Weighted clusters for the spin-1/2 J–Q model on a bond-depleted simple cubic lattice, J = (1, 1, 1, 1), Q = 1

Spins 1/2 sit on an infinite simple cubic lattice with 1/6 of its bonds removed. Its 3D cell has two sites (A, B), and A(1,0,0) is A shifted by (1,0,0) cells. Each cell's five bonds form four symmetry classes:
class 1, J₁ = 1: A–A(1,0,0) (making chains)
class 2, J₂ = 1: A–A(0,1,0) (making chains)
class 3, J₃ = 1: B–B(0,1,0) (making chains)
class 4, J₄ = 1: A–B, A–B(0,0,1) (making chains)
H = Σ J Sᵢ·Sⱼ − Q Σ R counts each bond once, with Q = 1 and ħ = 1. Each cell has a term R on the ring A–A(0,1,0)–A(1,1,0)–A(1,0,0). On a ring 1–2–3–4, R = Π₁₂Π₃₄ + Π₁₄Π₂₃, with the singlet projector Πᵢⱼ = 1/4 − Sᵢ·Sⱼ. Bound the ground-state energy per site, e.

Bounds are rounded outwards (lower ones down, upper ones up). Unless stated otherwise, gaps and percentages come from the printed numbers.

Let c₁, c₂, c₃, c₄ be the means of ⟨S·S⟩ over each class and r that of ⟨R⟩ over the rings. Then e = 0.5 c₁ + 0.5 c₂ + 0.5 c₃ + c₄ − 0.5 r. One bond has S·S = −3/4, 1/4 at total spin 0, 1, with levels −0.75, 0.25. R lies between 0 and 3/2. Term by term, e ≥ −(5/2) × 0.75 − (1/2) × 1.5 = −2.6250.

Any state bounds e from above. These repeat a unit along the given cell vectors, perhaps with commuting or disjoint gates on top, so that interval arithmetic can evaluate them on the infinite lattice.
optimized unit | repeated by | e ≤
four unentangled spins | (1,1,0) (1,−1,0) (0,0,1) | −0.875 + 10⁻⁶
one 16-site cluster | (2,−2,0) (1,1,1) (1,1,−1) | −1.0279
one 16-site cluster joined by four 4-site gates | (2,−2,0) (1,1,1) (1,1,−1) | −1.0889

For Anderson's cluster bound, spread one cell's total couplings, 1 for c₁, 1 for c₂, 1 for c₃, 2 for c₄ and −1 for r, over the matching terms in a cluster, to make an operator W. Averaged over its symmetry copies, ⟨W⟩ = 2e in the ground state, so e ≥ λ/2 for its lowest eigenvalue λ. The weights can be tuned, and other terms added with weights that cancel over equivalent places, since neither changes that average. These are five of 29 clusters tried with tuned weights, each the best trade-off of bound and simplicity in its size range, except III, picked as a weaker contrast:
I, a square with four of its twelve neighbours: A, B, B(0,1,0), A(0,1,0), A(−1,0,0), A(−1,1,0), A(1,0,0), A(0,−1,0)
II, a square with six of its twelve neighbours: A, B, B(0,1,0), A(0,1,0), A(−1,0,0), A(−1,1,0), A(1,0,0), A(1,1,0), A(0,−1,0), B(0,−1,0)
III, a square with eight of its 16 neighbours: A, A(1,0,0), A(1,1,0), A(0,1,0), B, B(1,0,0), B(0,1,0), B(0,0,1), B(1,1,0), B(1,0,1), B(0,1,1), B(1,1,1)
IV, a class-4 bond with seven of its eight neighbours and four further sites: A, B, B(0,0,1), A(0,1,0), A(0,−1,0), B(0,1,0), B(0,−1,0), A(1,0,0), A(−1,0,0), A(1,1,0), A(1,−1,0), A(−1,1,0), A(−1,−1,0)
V, A with its six neighbours and nine further sites: A, A(−1,0,0), A(0,1,0), A(0,−1,0), A(1,0,0), B, B(0,0,1), A(−1,1,0), A(−1,−1,0), B(0,1,0), B(0,−1,0), B(0,1,1), B(0,−1,1), A(−2,0,0), A(1,1,0), A(1,−1,0)

The table has certified lower bounds on e, with the number of free weights in brackets. The gap is from a row's best bound to the best trial state's energy, relative to 1.0264, that state's depth below the infinite-temperature energy −0.0625.
cluster | sites | bonds by class | equal weights | tuned weights | added pair terms | added four-site terms | gap | seconds
I | 8 | 3+3+1+2 | −1.6155 | −1.3722 (5) | −1.3519 (15) | −1.3372 (89) | 24% | 0.3
II | 10 | 4+4+2+3 | −1.6019 | −1.3062 (6) | −1.2845 (16) | −1.2729 (124) | 18% | 5
III | 12 | 2+2+4+8 | −1.6635 | none free | none free | none free | 56% | 0.1
IV | 13 | 6+6+2+4 | −1.3503 | −1.2444 (4) | −1.2152 (13) | not run | 12% | 1
V | 16 | 7+6+4+6 | −1.2920 | −1.2204 (8) | −1.1909 (28) | not run | 9.9% | 26
On V, tuned weights close 35% of the gap from −1.2920 and added pair terms 15%. The 10 sites of II beat the 12 of III by 0.3906.

Number the sites of V from 1 to 16. Each row's terms share its weight evenly.
for | terms | equal weight | mean in a ground state of that W | tuned weight
c₁ | 1–2 | 1/7 | −0.289 | 0.7
c₁ | 1–5 | 1/7 | −0.295 | 0.6
c₁ | 2–14 | 1/7 | −0.221 | 0.1
c₁ | 3–8, 4–9 | 2/7 | −0.320 | −0.2
c₁ | 3–15, 4–16 | 2/7 | −0.323 | −0.2
c₂ | 1–3, 1–4 | 1/3 | −0.331 | 1.4
c₂ | 2–8, 2–9 | 1/3 | −0.428 | −0.2
c₂ | 5–15, 5–16 | 1/3 | −0.439 | −0.2
c₃ | 6–10, 6–11, 7–12, 7–13 | 1 | −0.446 | 1
c₄ | 1–6, 1–7 | 2/3 | −0.241 | 1.9
c₄ | 3–10, 3–12, 4–11, 4–13 | 4/3 | −0.317 | 0.1
r | 2–8–3–1, 9–2–1–4 | −0.5 | 0.848 | −0.5
r | 1–3–15–5, 4–1–5–16 | −0.5 | 0.867 | −0.5
Equal weights let c₄ be −0.317 on 3–10 but −0.241 on the equivalent 1–6. Tuning gives these two terms the weights 0.025 and 0.95, and both means become −0.274 in a mixture of the tuned W's lowest states. For total Sᶻ = 0, 1, 2, 3, 4, W's lowest levels are −2.4417, −2.4417, −2.4417, −2.3225, −2.1725, and no other sector goes below the least of them. With these rounded weights, interval Cholesky factorization proves W ≥ −2.4417, so e ≥ −1.2209. The table's −1.2204 comes from a separate certificate, with the weights tuned to seven decimals.

That optimum still tells apart operators that the lattice makes equivalent. Added terms equalize the sets (a), (b) and (c) in turn, each the best of up to four tried, using nine of the 20 further free weights.
set | added terms | mean just before its turn | weight
(a) | S·S on 1–8, 1–9 | 0.194 | −0.604
(a) | S·S on 1–15, 1–16 | 0.190 | −0.626
(a) | S·S on 2–3, 2–4 | 0.230 | 0.594
(a) | S·S on 3–5, 4–5 | 0.236 | 0.565
(a) | S·S on 8–14, 9–14 | 0.244 | 0.071
(b) | S·S on 1–14 | 0.159 | −0.265
(b) | S·S on 2–5 | 0.228 | 0.197
(b) | S·S on 8–15, 9–16 | 0.238 | 0.068
(c) | S·S on 2–6, 2–7 | 0.196 | −0.251
(c) | S·S on 5–6, 5–7 | 0.197 | −0.14
(c) | S·S on 8–10, 8–12, 9–11, 9–13 | 0.216 | 0.181
(c) | S·S on 10–15, 11–16, 12–15, 13–16 | 0.221 | 0.21
The 13 earlier weights are now 0.792, 0.769, 0.043, −0.305, −0.299, 1.627, −0.287, −0.34, 1, 1.868, 0.132, −0.503, −0.497. With this rounding, W ≥ −2.3933, so e ≥ −1.1967, a gain of 0.0242. With unrounded weights, the three steps bring 58%, 30% and 12% of the gain. The table's −1.1909 comes from a separate certificate, with all 28 free weights tuned to seven decimals.

The best lower bound is the table's entry for V with added pair terms, whose certificate isn't printed. So −1.1909 ≤ e ≤ −1.0889, which is 0.2139 to 0.3159 below the unentangled state's −0.875. Diagonalizing 16 sites with periods (2,−2,0) (1,1,1) (1,1,−1) gives an uncertified −1.2024, which the lower bound rules out for the infinite lattice.
uncertified mean | optimum of cluster V | best trial state | difference × coefficient in e
c₁ | −0.3268 | −0.3197 | 0.0036
c₂ | −0.3369 | −0.3239 | 0.0065
c₃ | −0.4164 | −0.3784 | 0.0190
c₄ | −0.2616 | −0.2169 | 0.0447
r | 0.7784 | 0.7223 | 0.0281
The last column adds up to 0.1019, which differs from cluster V's gap of 0.1020 owing to rounding.

Retuning cluster IV, without added terms, at other values of Q gives these bounds, beside some of its uncertified means:
Q | e ≥ | r
0.25 | −0.9633 | 0.69
0.5 | −1.0525 | 0.74
0.75 | −1.1466 | 0.77
1.25 | −1.3448 | 0.81
1.5 | −1.4474 | 0.83
2 | −1.6569 | 0.85
Used as a trial state at another Q, the original ground state has energy e + (−0.5 r)(Q − 1), which can't be below that row's bound. Since e ≤ −1.0889, Q = 2 gives r ≤ (−1.6569 + 1.0889)/(−0.5) ≤ 1.136 and Q = 0.25 gives r ≥ (−0.9633 + 1.0889)/0.375 ≥ 0.334.